The monomer–dimer gas on a three-dimensional net with coordination 4 and 6

The infinite net has sites A, B and C in each cell (r₁,r₂,r₃). The bonds are A–B, A–B(0,0,−1), A–C(0,−1,0), A–C(0,−1,−1), B–C, B–C(0,0,−1), C–C(1,0,0) and their translates, where a bare letter means cell 0. Dimers cover bonds, no two sharing a site, with activity z = 1. Bound the pressure p = lim (ln Z)/N per site.

Bounds are rounded outwards (lower ones down, upper ones up). Gaps and percentages come from the printed numbers.

By Heilmann–Lieb the matching polynomial's roots are real, with squares x ≤ 4(6 − 1) = 20. So p is the mean of g(x) = ½ ln(1 + x), whose derivatives alternate in sign. By Godsil, ⟨xᵏ⟩ counts closed walks of length 2k on the tree of self-avoiding paths.

From A or B, the paths of 1, 2, … steps number 4, 16, 64, 228, 844, and the closed walks of 2, 4, … steps 4, 4² + 2×3 + 2×5 = 32, 4³ + 2×4×16 + 2×3² + 2×5² + 64 = 324, then 3676 and 44500.
From C, the paths of 1, 2, … steps number 6, 22, 78, 294, 1086, and the closed walks of 2, 4, … steps 6, 6² + 4×3 + 2×5 = 58, 6³ + 2×6×22 + 4×3² + 2×5² + 78 = 644, then 7674 and 95564.
With three rings of 4 bonds per cell, the mean first departs from that on the tree of all non-reversing paths at k = 4: 15050/3 − 8×3/3 = 15026/3.

For k = 0, 1, …, the moments mₖ = ⟨xᵏ⟩ begin 1, 14/3, 122/3, 1292/3, 15026/3, 184564/3, 2349692/3, 30683576/3. The means of (20 − x)xᵏ begin 46/3, 158/3, 1148/3, 10814/3, 38652, 447196.

A Gauss, Radau or Lobatto rule replaces the spectrum by a few weighted nodes with the same moments up to order K, fixing none, one or both ends of x's range as nodes. The others are the roots of a polynomial that is orthogonal under the weight which vanishes at those ends. The rule integrates a Hermite interpolant of g, whose remainder has one sign, so rules with a node at 0 give lower bounds and the others upper bounds.
K = 1: Lobatto gives (23/30) g(0) + (7/30) g(20), so p ≥ 0.355.
   Gauss gives g(14/3), so p ≤ 0.868.
K = 2: Radau gives (85/183) g(0) + (98/183) g(61/7), so p ≥ 0.608.
   Radau gives 0.92563 g(79/23) + (85/1143) g(20) ≈ 0.6894 + 0.1132, so p ≤ 0.803.
K = 3: Lobatto gives 0.40424 g(0) + 0.56922 g(574/79) + 0.026541 g(20) ≈ 0 + 0.601 + 0.040, so p ≥ 0.641.
   Gauss, from the roots of 85x² − 1084x + 1602, gives 0.6830 g(1.706) + 0.31695 g(11.047) ≈ 0.3400 + 0.3944, so p ≤ 0.735.
K = 4: Radau, from the roots of 89x² − 1465x + 4553, gives 0.2934 g(0) + 0.49443 g(4.1583) + 0.2122 g(12.30) ≈ 0 + 0.4056 + 0.2746, so p ≥ 0.680.
   Radau, from the roots of 6961x² − 79015x + 97677, gives 0.6292 g(1.412) + 0.3616 g(9.939) + 0.009234 g(20) ≈ 0.2770 + 0.4325 + 0.0141, so p ≤ 0.724.
K = 5: Lobatto, from the roots of 97677x² − 1476644x + 4043723, gives 0.2672 g(0) + 0.4798 g(3.592) + 0.2497 g(11.53) + 0.003265 g(20) ≈ 0 + 0.3657 + 0.3156 + 0.0050, so p ≥ 0.686.
   Gauss, from the roots of 36063x³ − 734770x² + 3644947x − 2660238, gives 0.4976 g(0.8788) + 0.35157 g(6.419) + 0.15085 g(13.08) ≈ 0.1569 + 0.3523 + 0.1995, so p ≤ 0.709.

Gaps are relative to the last row's midpoint, p ≈ 0.700, and some odd K are skipped.
K | p ≥ | p ≤ | gap/p
6 | 0.694 | 0.707 | 1.9%
7 | 0.6959 | 0.7022 | 0.90%
8 | 0.6981 | 0.7015 | 0.49%
10 | 0.69914 | 0.70013 | 0.14%
12 | 0.69943 | 0.69974 | 0.044%
13 | 0.69947 | 0.69965 | 0.026%
These rules and 13 exact moments took 3 s. The Mayer series begins 7/3 − 61/6 + 646/9 − 7513/12 ≈ −562.1, with growing terms. At K = 8, knowing only x ≤ 40 gives p ≤ 0.7018, and having no ceiling p ≤ 0.7022, which multiply the gap by 1.1 and 1.2.

The covered share of the sites is ρ = ⟨zx/(1 + zx)⟩. Its derivatives in x alternate too, and the rules without the top node are Padé approximants. These are the first few.
ρ ≤ 14z/(3 + 14z) ≤ 0.8236
ρ ≥ 98z/(21 + 183z) ≥ 0.4803
ρ ≤ (1190z + 4806z²)/(255 + 3252z + 4806z²) ≤ 0.7213
ρ ≥ (1246z + 9652z²)/(267 + 4395z + 13659z²) ≥ 0.5948
ρ ≤ (504882z + 5887094z² + 7980714z³)/(108189 + 2204310z + 10934841z² + 7980714z³) ≤ 0.6771
K = 13 gives 0.6481 ≤ ρ ≤ 0.6494. The Bethe approximation, which ignores rings, gives p ≈ 0.69861, and that lies 0.12% of p below the lower bound.